First stop band for sound in a laminate of four layers

Longitudinal waves cross an infinite laminate of period 1, obeying −(p u′)′ = λ w u with λ = (2πν)². Its layers have thicknesses d = 0.7, 0.1, 0.1 and 0.1, moduli p = 4, 5, 1 and 2, and densities w = 1.5, 5, 1.5 and 5. Bound the frequencies ν₁ and ν₂ at the edges of the first gap.

Bounds are rounded outwards (lower ones down, upper ones up). Percentages come from the printed numbers, and those after “at least” are rounded down.

The edges are the two lowest antiperiodic eigenvalues λⱼ = 1/xⱼ, and by Hadamard's theorem the period's transfer matrix has (2 + tr T)/4 = Π(1 − λxⱼ). A layer with r = d/p, m = wd and φ² = λrm multiplies (u, pu′) by [[cos φ, r sin φ/φ], [−λm sin φ/φ, cos φ]]. The running product T is a power series with exact rational coefficients, shown here cut short and rounded:

through layer | r | m | T₁₁ | T₁₂ | T₂₁ | T₂₂
1 | 0.175 | 1.05 | 1 − 0.091875λ + 0.0014068λ² | 0.175 − 0.0053594λ | −1.05λ + 0.032156λ² | 1 − 0.091875λ + 0.0014068λ²
2 | 0.02 | 0.5 | 1 − 0.117875λ + 0.0025485λ² | 0.195 − 0.0081052λ | −1.55λ + 0.084177λ² | 1 − 0.184375λ + 0.0046959λ²
3 | 0.1 | 0.15 | 1 − 0.280375λ + 0.012247λ² | 0.295 − 0.028255λ | −1.7λ + 0.11386λ² | 1 − 0.221125λ + 0.0073770λ²
4 | 0.05 | 0.5 | 1 − 0.377875λ + 0.021825λ² | 0.345 − 0.043207λ | −2.2λ + 0.27738λ² | 1 − 0.381125λ + 0.024909λ²

The full, unrounded product has
(2 + tr T)/4 ≈ 1 − 0.18975 λ + 0.011683561 λ² − 0.00027281129 λ³ + 3.3032984×10⁻⁶ λ⁴ − 2.4471665×10⁻⁸ λ⁵ + …

The xⱼ are the Green's operator's eigenvalues, all positive, and Newton's identities give its traces sₙ = Σ xⱼⁿ:
s₁ = Σr Σm/4 = 0.345×2.2/4 = 0.18975
s₂ ≈ 0.18975 s₁ − 0.011683561 × 2 ≈ 0.012637941
s₃ ≈ 0.18975 s₂ − 0.011683561 s₁ + 0.00027281129 × 3 ≈ 0.00099952748
s₄ ≈ 0.18975 s₃ − 0.011683561 s₂ + 0.00027281129 s₁ − 3.3032984×10⁻⁶ × 4 ≈ 8.0556933×10⁻⁵
s₅ ≈ 0.18975 s₄ − 0.011683561 s₃ + 0.00027281129 s₂ − 3.3032984×10⁻⁶ s₁ + 2.4471665×10⁻⁸ × 5 ≈ 6.5509682×10⁻⁶

Since x₁ ≤ s₁, ν₁ ≥ 0.365 (Lyapunov, Krein). The ratio sₙ/sₙ₋₁ bounds x₁ from below, being a weighted mean of the xⱼ. Likewise the roots of (s₃ − xs₂)(s₅ − xs₄) = (s₄ − xs₃)² are Ritz values, and bound x₁ and x₂ from below. From these s₂ to s₅, x² − 0.1194559x + 0.003073482 ≈ 0, so x₁ ≥ 0.081952 and x₂ ≥ 0.0375. Each leaves less of s₅ for the other: x₁⁵ + x₂⁵ ≤ s₅, with x₂ ≤ x₁, gives x₁ ≤ 0.091680 and x₂ ≤ 0.0779. The exact traces confirm all four. Without rounding, in terms of ν = 1/(2π√x), and ending at other traces, against a true gap of about 0.05423 (uncertified, from the roots of 2 + tr T):

last trace | ν₁ | ν₂ | share of the gap proved
1 | ≥ 0.365 | ≥ 0.516 | none
2 | [0.474, 0.617] | ≥ 0.564 | none
3 | [0.503, 0.566] | ≥ 0.564 | none
4 | [0.517, 0.561] | [0.567, 1.795] | 11.1%
5 | [0.525, 0.556] | [0.570, 0.822] | 25.8%
6 | [0.536, 0.549] | [0.581, 0.626] | 59.0%
7 | [0.5416, 0.5434] | [0.5930, 0.6003] | 91.5%
8 | [0.54234, 0.54256] | [0.5961, 0.5972] | 98.7%
9 | [0.542434, 0.542460] | [0.59658, 0.59675] | 99.8%

Nine traces take 48 ms and forbid 0.542460 < ν < 0.59658, a band 9.5% as wide as its central frequency. By their upper bounds, the two edges supply at least 45% and 37% of s₁, and 63% and 36% of s₃. The travel time is Σ√(rm) ≈ 0.429 + 0.100 + 0.122 + 0.158, so Bragg's condition gives ν ≈ 0.618, above the gap.